Lower bounds from spin-reflection positivity for 1-phenylhexatriene in the Pariser–Parr–Pople model

The molecule is C₁₂H₁₂, with the SMILES C=CC=CC=Cc1ccccc1. Its 12 carbons, numbered in that order, have one π orbital each, and the 12 bonds are 1–2–…–12 and 7–12. The Hamiltonian is H = −t Σ hᵢⱼ + U Σ nᵢ↑nᵢ↓ + Σ Vᵢⱼ(nᵢ − 1)(nⱼ − 1), where hᵢⱼ = Σσ (c†ᵢσ cⱼσ + h.c.) hops along a bond. Here t = 2.4 eV and U = 11.26 eV. The geometry is idealized as flat, with bonds of 1.4 Å, regular rings, radial bonds from the rings and 120° angles in the chains; 1–2–3–4, 2–3–4–5, 3–4–5–6, 4–5–6–7 and 5–6–7–12 are trans. The last sum has each pair of atoms once. At r Å apart, Vᵢⱼ is Ohno's form U/√(1 + (Ur/14.4)²) rounded to 0.01 eV, which at the shortest distances gives 7.59 eV at 1.40 Å, 5.25 eV at 2.425 Å and 4.68 eV at 2.80 Å.

E(M) is the lowest energy of this finite lattice model with 12 π electrons and Sᶻ = M, that is, with total spin at least M. We certify these energies and the spin gap.

Bounds are rounded outwards (lower ones down, upper ones up), unless marked ≈. Differences and percentages come from the printed numbers, and errors marked < are rounded up.

Atoms 1, 3, 5, 7, 9 and 11 form one sublattice, against six in the other, and we start from half the difference, M = 0. Exchange particles and holes for the down spins, with a sign on one sublattice. A state becomes a 924×924 matrix W, indexed by the occupations a of six up electrons and b of six down holes. H acts as L(W) = TW + WT + D∘W, where T is the spinless hopping, ∘ multiplies entries, and D(a, b) = ½Σᵢⱼ Vᵢⱼ(aᵢ − bᵢ)(aⱼ − bⱼ) with Vᵢᵢ = 11.26 eV. Moving one electron from atom 1 to 2 costs D = 11.26 − 7.59 = 3.67 eV. The matrix V has no eigenvalue below 1.78 eV, so the cross term −a·Vb is minus a Gram matrix.

Replacing a Hermitian W by |W| can't raise that term and changes no other, so some lowest state has W₀ ⪰ 0 (Lieb). If W ≻ 0 and L(W) ⪰ eW, then E(0) tr(W₀W) = tr(W₀L(W)) ≥ e tr(W₀W). This matrix form of Barta's bound needs only 924×924 factorizations for 853,776 amplitudes. The Hückel levels are ±5.178, ±4.300, ±3.394, ±2.400 (twice) and ±0.878 eV. W = 1 has L(W) = 2T, so the lowest six give e ≈ 2×(−18.550) = −37.100 eV. The best determinant found gives −24.77501 eV and a converged Lanczos vector −26.58440 eV. Errors below are measured from the latter, as shares of the correlation energy between the two, 1.80939 eV.

The matrix exp(−βT) is a projected spin-density-wave state, and multiplying its entries by exp(−gD), a Jastrow factor, keeps it positive (β and g are in 1/eV). With tr W² = 1 and δ = 10⁻⁷ added to the diagonal, the largest e and the Rayleigh quotient bracket E(0) (a dash is below −100):

β | g = 0 | g = 0.02 | g = 0.05 | g = 0.07 | g = 0.1
0.3 | [−33.8, −23.6] | [−29.0, −23.3] | [−28.6, −22.6] | [−28.9, −22.0] | [−29.4, −20.9]
0.5 | [–, −25.2] | [−72, −25.5] | [−30.3, −25.65] | [−27.51, −25.4] | [−28.0, −24.9]
0.7 | [–, −25.2] | [–, −25.76] | [−45, −26.21] | [−29.5, −26.29] | [−27.9, −26.12]
1.5 | [–, −24.6] | [–, −25.3] | [−84, −26.07] | [−67, −26.33] | [−52, −26.42]
3 | [–, −24.4] | [–, −25.2] | [–, −25.96] | [–, −26.24] | [–, −26.36]
10 | [–, −24.4] | [–, −25.2] | [–, −25.95] | [–, −26.23] | [–, −26.36]

The best lower bound here, at β = 0.5 and g = 0.07, errs by 51%, and the best upper bound, at β = 1.5 and g = 0.1, by 9.1%. The latter state's own lower bound is worse than that of W = 1. Lanczos vectors grown from W = 1 needn't be positive, so δ is tuned for their lower bounds.

steps | least eigenvalue of W | δ | E(0) ≥ | error | E(0) ≤ | error
4 | −0.04 | 0.1 | −31.80 | 288% | −20.268 | 349%
8 | −0.01 | 0.1 | −27.99 | 78% | −25.931 | 36%
12 | −0.005 | 0.1 | −30.27 | 204% | −26.542 | 2.3%
16 | −0.002 | 0.1 | −30.25 | 203% | −26.5812 | 0.18%
24 | −2×10⁻⁵ | 3×10⁻⁴ | −26.94 | 20% | −26.58439 | 0.00055%
32 | −10⁻⁶ | 10⁻⁵ | −26.595 | 0.59% | −26.58440 | <0.0006%

After 89 Lanczos steps, W's eigenvalues begin 0.912, 0.251, 0.164, 0.124 and 0.104, and 70 of the 924 are below 10⁻⁷. With δ = 10⁻⁹ it proves −26.58441 ≤ E(0) ≤ −26.58440 eV, in 12 s. Other sectors go the same way.

M | size of W | free electrons | E(M) ≥ | E(M) ≤ | E(M) − E(M − 1)
0 | 924 | −37.100 | −26.5845 | −26.5844 | –
1 | 792 | −35.344 | −25.1940 | −25.1939 | [1.3904, 1.3906]
2 | 495 | −30.544 | −21.5905 | −21.5904 | [3.6034, 3.6036]
3 | 220 | −25.744 | −17.6145 | −17.6144 | [3.9759, 3.9761]
4 | 66 | −18.956 | −12.6556 | −12.6555 | [4.9588, 4.9590]
5 | 12 | −10.356 | −6.9014 | −6.9013 | [5.7541, 5.7543]
6 | 1 | 0.000 | 0.0000 | 0.0000 | [6.9013, 6.9014]

So the ground state is a singlet, and the lowest state of higher spin is 1.3904 to 1.3906 eV above it, against 1.756 eV for free electrons.